Testing a trial state with one node for a well between two plateaus

(a) A particle on the line has H = −d²/dx² + V with V = 9 tanh⁴x + tanh³x + 12 tanh²x (ħ²/2m = 1). E₀ < E₁ < … are its levels. Put t = tanh x ∈ (−1, 1), so that t′ = 1 − t² and V = 9t⁴ + t³ + 12t², which tends to 20 on the left and 22 on the right. The state ψ = tφ with φ = sech⁴x has as many nodes as the eigenfunction of E₁, and mean energy C. Prove or refute the claim E₁ ≤ C.
(b) A particle on the line has H = −d²/dx² + V with V = 9 tanh⁴x + 9 tanh³x + 12 tanh²x (ħ²/2m = 1). Put t = tanh x ∈ (−1, 1), so that t′ = 1 − t² and V = 9t⁴ + 9t³ + 12t², which tends to 12 on the left and 30 on the right. The state ψ = (1/5 + t)φ with φ = sech⁴x has as many nodes as the eigenfunction of E₁, and mean energy C. The rest is as in (a).

Bounds are rounded outwards (lower ones down, upper ones up), and C is rounded towards E₁. Gaps and percentages come from the rounded numbers as printed.

(a) The variational principle covers the trial state only if it is orthogonal to the exact lowest state. Here ψ′/φ = 1 − 5t². Averaging over the normalized φ², (n + 8)⟨tⁿ⁺¹⟩ = n⟨tⁿ⁻¹⟩, so ⟨t²⟩ = 1/9, ⟨t⁴⟩ = 1/33, ⟨t⁵⟩ = 0 and ⟨t⁶⟩ = 5/429. Then
  norm = ⟨t²⟩ = 1/9
  kinetic = ⟨25t⁴ − 10t² + 1⟩ = 25/33 − 10/9 + 1 = 64/99
  potential = ⟨9t⁶ + t⁵ + 12t⁴⟩ = 15/143 + 4/11 = 67/143
so C = (64/99 + 67/143)/(1/9) = 1435/143 > 10.03.

The Rosen–Morse potential V₀ = 285t²/16 + 5t/16 has levels eₙ = 285/16 − (15/4 − n)² − (25/1024)/(15/4 − n)² while 15/4 − n > √10/8, and a continuum from 35/2. Since
  V − V₀ + 1 = 9t⁴ + t³ − 93t²/16 − 5t/16 + 1 = (t + 3/5)²[9(t − 49/90)² + 919/28800] + (1/128)(t − 193/125)² + 593/62500 ≥ 0
min–max gives E₁ ≥ 79351/7744 − 1 = 71607/7744.

A second Ritz value is always an upper bound. Take φ = sech³x and the orthogonal χ = tφ. Matrix elements are taken as (g, Hh) = ∫(g′h′ + Vgh). Averaging over the normalized φ², (n + 6)⟨tⁿ⁺¹⟩ = n⟨tⁿ⁻¹⟩, so ⟨t⟩ = 0, ⟨t²⟩ = 1/7, ⟨t³⟩ = 0, ⟨t⁴⟩ = 1/21, ⟨t⁵⟩ = 0 and ⟨t⁶⟩ = 5/231. Then
  (φ, Hφ) = ⟨9t⁴ + t³ + 21t²⟩ = 3/7 + 3 = 24/7
  (φ, Hχ) = ⟨9t⁵ + t⁴ + 24t³ − 3t⟩ = 1/21
  (χ, Hχ) = ⟨9t⁶ + t⁵ + 28t⁴ − 8t² + 1⟩ = 15/77 + 4/3 − 8/7 + 1 = 320/231
  ‖χ‖² = ⟨t²⟩ = 1/7
The Ritz values solve (E − 24/7)(E − 320/33) = 1/63, so E₀ ≤ 1516/231 − √((724/231)² + 1/63) < 3.43 and E₁ ≤ 1516/231 + √((724/231)² + 1/63) < 9.70. That is less than C, so the claim is true here.

So 9.24 ≤ E₁ ≤ 9.70, a gap of 7.3% of the spacing E₁ − E₀ (6.31). Numerically (uncertified) E₁ ≈ 9.676. On the same scale the lower bound misses it by 6.9%, and the upper by 0.38%.

(b) Here ψ′/φ = −5t² − 4t/5 + 1. Averaging over the normalized φ², (n + 8)⟨tⁿ⁺¹⟩ = n⟨tⁿ⁻¹⟩, so ⟨t⟩ = 0, ⟨t²⟩ = 1/9, ⟨t³⟩ = 0, ⟨t⁴⟩ = 1/33, ⟨t⁵⟩ = 0 and ⟨t⁶⟩ = 5/429. Then
  norm = ⟨t² + 2t/5 + 1/25⟩ = 1/9 + 1/25 = 34/225
  kinetic = ⟨25t⁴ + 8t³ − 234t²/25 − 8t/5 + 1⟩ = 25/33 − 26/25 + 1 = 592/825
  potential = ⟨9t⁶ + 63t⁵/5 + 399t⁴/25 + 129t³/25 + 12t²/25⟩ = 15/143 + 133/275 + 4/75 = 6884/10725
so C = (592/825 + 6884/10725)/(34/225) = 21870/2431 > 8.996.

Let ξ = P exp(−∫W dx) have one node. States that vanish at ξ's node form a subspace of codimension one, on which Barta's argument works on each side, so E₁ ≥ inf U with U = Hξ/ξ = V + W′ − W² + (2WP′ − P″)/P. W is chosen to cancel the pole, and primes mean d/dx. Take P = t + 1/6 and W = 5t/2 + 7/12. Then
  2WP′ − P″ = −7t³ − 7t²/6 + 7t + 7/6 = (7 − 7t²)(t + 1/6)
  V + W′ − W² = 9t⁴ + 9t³ + 13t²/4 − 35t/12 + 311/144
  U = 9t⁴ + 9t³ − 15t²/4 − 35t/12 + 1319/144
  U − 323/40 = 9t⁴ + 9t³ − 15t²/4 − 35t/12 + 781/720 = 9(t² + t/2 − 1/3)² + (t/12 + 61/720) ≥ 0
so E₁ ≥ 323/40 = 8.075.

Take φ = e^(−3x/4) (sech x)^(5/2) and the orthogonal χ = (t + 3/10)φ. Averaging over the normalized φ², (n + 5)⟨tⁿ⁺¹⟩ = n⟨tⁿ⁻¹⟩ − (3/2)⟨tⁿ⟩, so ⟨t⟩ = −3/10, ⟨t²⟩ = 29/120, ⟨t³⟩ = −11/80, ⟨t⁴⟩ = 149/1280, ⟨t⁵⟩ = −371/4608 and ⟨t⁶⟩ = 2159/30720. Then
  (φ, Hφ) = ⟨9t⁴ + 9t³ + 73t²/4 + 15t/4 + 9/16⟩ = 1341/1280 − 99/80 + 2117/480 − 9/8 + 9/16 = 14047/3840
  (φ, Hχ) = ⟨9t⁵ + 117t⁴/10 + 469t³/20 + 399t²/40 − 13t/16 − 93/160⟩ = −371/512 + 17433/12800 − 5159/1600 + 3857/1600 + 39/160 − 93/160 = −3289/6400
  (χ, Hχ) = ⟨9t⁶ + 72t⁵/5 + 1523t⁴/50 + 1851t³/100 − 419t²/200 − 93t/40 + 961/1600⟩ = 6477/10240 − 371/320 + 226927/64000 − 20361/8000 − 12151/24000 + 279/400 + 961/1600 = 971971/768000
  ‖χ‖² = ⟨t² + 3t/5 + 9/100⟩ = 29/120 − 9/50 + 9/100 = 91/600
The Ritz values solve (E − 14047/3840)(E − 10681/1280) = 2496351/1433600, so E₀ ≤ 4609/768 − √((4499/1920)² + 2496351/1433600) < 3.313 and E₁ ≤ 4609/768 + √((4499/1920)² + 2496351/1433600) < 8.691. That is less than C, so the claim is true here.

So 8.075 ≤ E₁ ≤ 8.691, a gap of 11% of the spacing E₁ − E₀ (5.47). Numerically (uncertified) E₁ ≈ 8.6597. On the same scale the lower bound misses it by 11%, and the upper by 0.57%.